Relaxation rate of a birth–death process with cooperatively repressed production

A count n = 0, 1, 2, … rises by one at rate b(n) = 6n/(n + 1) + 20/(n² + 4) (saturating self-activation + cooperatively repressed production) and falls by one at rate d(n) = 0.25n + 8 min(n, 2) (decay + service). Bound the generator's gap Δ, with no cut-off on n.

Bounds are rounded outwards (lower ones down, upper ones up). Percentages come from the printed bounds.

For any observable f, the differences f(n+1) − f(n) decay under a tridiagonal matrix whose row n is −d(n), a(n) = b(n) + d(n+1), −b(n+1). Constants drop out, so its lowest level is Δ. A positive trial vector with successive ratios v(n) gives Chen's Barta-type bound Δ ≥ inf κ(n), κ = a(n) − d(n)/v(n−1) − b(n+1)v(n).
With v = 1, κ = (n⁶ + 5n⁵ − 7n⁴ + 151n³ + 406n² + 444n − 280)/[4(n + 2)(n + 1)(n² + 2n + 5)(n² + 4)] for n ≥ 2, and runs 6.25, 8.75, 37/52, 0.488, 0.360, 0.297, 0.265, 0.250, 0.242, 0.238, 0.237, 0.236, 0.237, 0.237, …. Its least value is at n = 11, so Δ ≥ 0.236.
With v = 13/9, κ = (36n⁷ + 1353n⁶ + 7725n⁵ + 18121n⁴ + 62331n³ + 111966n² + 118668n + 1160)/[468(n + 2)(n + 1)(n² + 2n + 5)(n² + 4)] for n ≥ 2, and runs 113/36, 8.40, 3.10, 3.06, 3.06, 3.10, 3.15, …. Its least value is at n = 4, so Δ ≥ 3.06.

From π(n+1)/π(n) = b(n)/d(n+1), the equilibrium π runs 0.496, 0.301, 0.128, 0.049, 0.018, 0.0059, …, with median 1. Hardy's inequality gives Δ ≥ 1/(4B), where B is the largest product of a tail's probability and the resistance Σ1/(πb) between it and the median. From the unrounded π, the largest on each side are 1/b(0) = 1/5 for n = 0 and 0.0263 × 5.03 for n ≥ 4. So Δ ≥ 1/(4 × 0.2) ≥ 1.25.

To force κ ≥ x, take p(n) = b(n+1)v(n) from the pivots p(n) = a(n) − x − b(n)d(n)/p(n−1). Long values of b, d and a are shown to five digits, but used unrounded:
n | b | d | a | p at x = 3.78, rounded down | at 3.79, up
0 | 5 | 0 | 13.25 | 9.47 | 9.46
1 | 7 | 8.25 | 23.5 | 13.62 | 13.61
2 | 6.5 | 16.5 | 23.25 | 11.59 | 11.58
3 | 157/26 | 16.75 | 599/26 | 10.53 | 10.52
4 | 5.8 | 17 | 23.05 | 9.906 | 9.888
5 | 165/29 | 17.25 | 1345/58 | 9.501 | 9.474
6 | 79/14 | 17.5 | 655/28 | 9.219 | 9.18
7 | 1193/212 | 17.75 | 5009/212 | 9.012 | 8.957
8 | 287/51 | 18 | 4871/204 | 8.857 | 8.779
9 | 479/85 | 18.25 | 4103/170 | 8.743 | 8.631
10 | 1615/286 | 18.5 | 24.397 | 8.668 | 8.504
11 | 5.66 | 18.75 | 24.66 | 8.636 | 8.391
12 | 2729/481 | 19 | 24.924 | 8.661 | 8.287
13 | 5.6870 | 19.25 | 25.187 | – | 8.187
14 | 5.7 | 19.5 | 25.45 | – | 8.084
15 | 5.7123 | 19.75 | 25.712 | – | 7.967
16 | 1265/221 | 20 | 25.974 | – | 7.815
17 | 5041/879 | 20.25 | 26.235 | – | 7.585
18 | 5.7452 | 20.5 | 26.495 | – | 7.178
19 | 4201/730 | 20.75 | 26.755 | – | 6.329
20 | 4075/707 | 21 | 27.014 | – | 4.1
21 | 5651/979 | 21.25 | 27.272 | – | −6.434
As p(12) ≥ (3/2)b(13), continue with v = 3/2. Then κ(13 + j) − 3.78 ≥ (25j⁷ + 2041j⁶ + 70003j⁵ + 1291407j⁴ + 13535608j³ + 76904476j² + 191222440j + 51666000)/[300(j + 14)(j + 15)(j² + 26j + 173)(j² + 28j + 200)] ≥ 0, so Δ ≥ 3.78. The pivot −6.434 shows that a finite block has a level at or below 3.79, so Δ ≤ 3.79.

The same two tests, with x optimized:
pivots kept | tail v | Δ ≥ | Δ ≤ | width over the best upper bound | seconds
4 | 12/7 | 3.37 | 6.02 | 70% | 0.3
7 | 7/4 | 3.63 | 4.45 | 22% | 0.3
11 | 14/9 | 3.774 | 3.93 | 4.1% | 0.3
15 | 3/2 | 3.7850 | 3.811 | 0.69% | 0.3
19 | 7/5 | 3.78818 | 3.7908 | 0.069% | 0.3
22 | 11/8 | 3.78827 | 3.78866 | 0.010% | 0.3
26 | 4/3 | 3.78829 | 3.78832 | <0.001% | 0.3

So 3.78829 ≤ Δ ≤ 3.78832, a width of under 0.001% of the upper bound. Hardy reaches 33% of that bound, and v = 13/9 reaches 81%. The test function n has ⟨b⟩/Var n ≈ 5.86/1.13, about 1.37 times that bound (uncertified).